Delsarte–Yudin bounds for 78 quaternionic lines on ℍP³ with the long-range repulsion −r

N = 78 lines in quaternionic 4-space act as classical particles. Unit vectors x and y have the distance r = √(1 − |⟨x,y⟩|²). The energy E sums −r over all 3003 pairs, and E₀ is its minimum.

Bounds are rounded outwards (lower ones down, upper ones up). Gaps come from the printed bounds, and shares of the gap are rounded so that they add up.

With t = |⟨x,y⟩|², a pair has f(t) = −(1 − t)^(1/2). The zonal polynomials of ℍP³ are P₁ = (4t − 1)/3, P₂ = (15t² − 9t + 1)/7, P₃ = (55t³ − 55t² + 15t − 1)/14, P₄ = (1001t⁴ − 1430t³ + 660t² − 110t + 5)/126, … By the addition theorem, each structure factor S_k = 1 + (1/39) Σ_pairs P_k(t) is a sum of squares. For h = Σ c_k P_k,
E = 3042 c₀ − 39 h(1) + Σ_pairs (f − h) + 39 Σ_(k≥1) c_k S_k,
so E₀ ≥ 3042 c₀ − 39 h(1) if h ≤ f and c₁, c₂, … ≥ 0.

Where should h touch f? The uniform moments are ⟨t^j⟩ = 1/4, 1/12, 1/30, … If S₁ to S_m vanished, a particle's 77 partners would have Σ t^j = 78⟨t^j⟩ − 1 = 37/2, 11/2, 8/5, … up to j = m. Rule m, the Gauss or Radau quadrature for these sums, puts w partners at each root t of a polynomial. As f's derivatives are nonnegative, its Hermite interpolant there is an h ≤ f. Each has c_k ≥ 0, and proves E₀ ≥ 39 Σ w f. The last column is the rule's own 1 + Σ w P_(m+1)(t), which no real configuration can make negative. All entries are calculated from the unrounded t and w.
m | polynomial | t (w) | f(t) | lower bound | S_(m+1)
1 | 154t − 37 | 0.240 (77) | −0.8716 | −2617.51 | −2.3
2 | t(37t − 11) | 0 (14.77), 11/37 (62.23) | −1.000, −0.8383 | −2610.513 | 0.14
At m = 3, 125t² − 33t − 1 has a root outside (0, 1). Rule 2 has S₄ = 2.0, S₅ = 0.47, S₆ = 1.2, S₇ = 0.92, S₈ = 1.1, and nothing negative up to k = 14, so by duality those degrees add nothing.

For an explicit h of degree 2, round the nodes to 0, 0.3, 0.3 (doubled where h is tangent). Calculated unrounded and shown to 6 decimals, f's divided differences are
order 0: −1, −0.83666, −0.83666
order 1: 0.544467, 0.597614
order 2: 0.177159
h = −1 + 0.544467t + 0.177159t(t − 0.3)
= −1 + 0.491319t + 0.177159t²
= −0.862407 + 0.448211 P₁ + 0.082674 P₂.
Here f − h = t(t − 0.3)² f⁽³⁾(ξ)/6 ≥ 0, h(1) = −0.331522 and E₀ ≥ −2610.52.

The best of 195 numerical descents has, numerically, 78 inequivalent sites, with t from 0.0003 to 0.416. Its verified energy gives −2610.513 ≤ E₀ ≤ −2610.212. Random positions average −2587.20, so the correlation energy (the amount that the upper bound saves) is 23.01. Relative to the correlation energy, the gap is 32% at degree 1 and 1.3% at 2.

Of the remaining gap of 0.301, Σ (f − h) supplies 94.8% (all shares are uncertified, and from unrounded values). Here the trial's pairs are assigned to the relaxed optimum's nearest shell in t:
r | partners, relaxed | partners, trial | share of gap
0.838 | 62.2 | 60.44 | 58.0%
1.000 | 14.8 | 16.56 | 36.8%
The S_k supply 5.2%. Forbidding P_k at degree 2 adds the last column to the relative gap. A 0 means zero within the solvers' tolerance.
k | c_k | relaxed S_k | trial S_k | share of gap | loss
1 | 0.448 | 0 | 2.5×10⁻⁶ | under 0.1% | 1700%
2 | 0.0824 | 0 | 0.0048 | 5.2% | 30%

No slack term can exceed the gap, so a ground state has every r ≥ 0.02 (by interval bounds on the last f − h; the trial's least is 0.764) and S₁ ≤ 0.301/(39c₁) ≤ 0.018.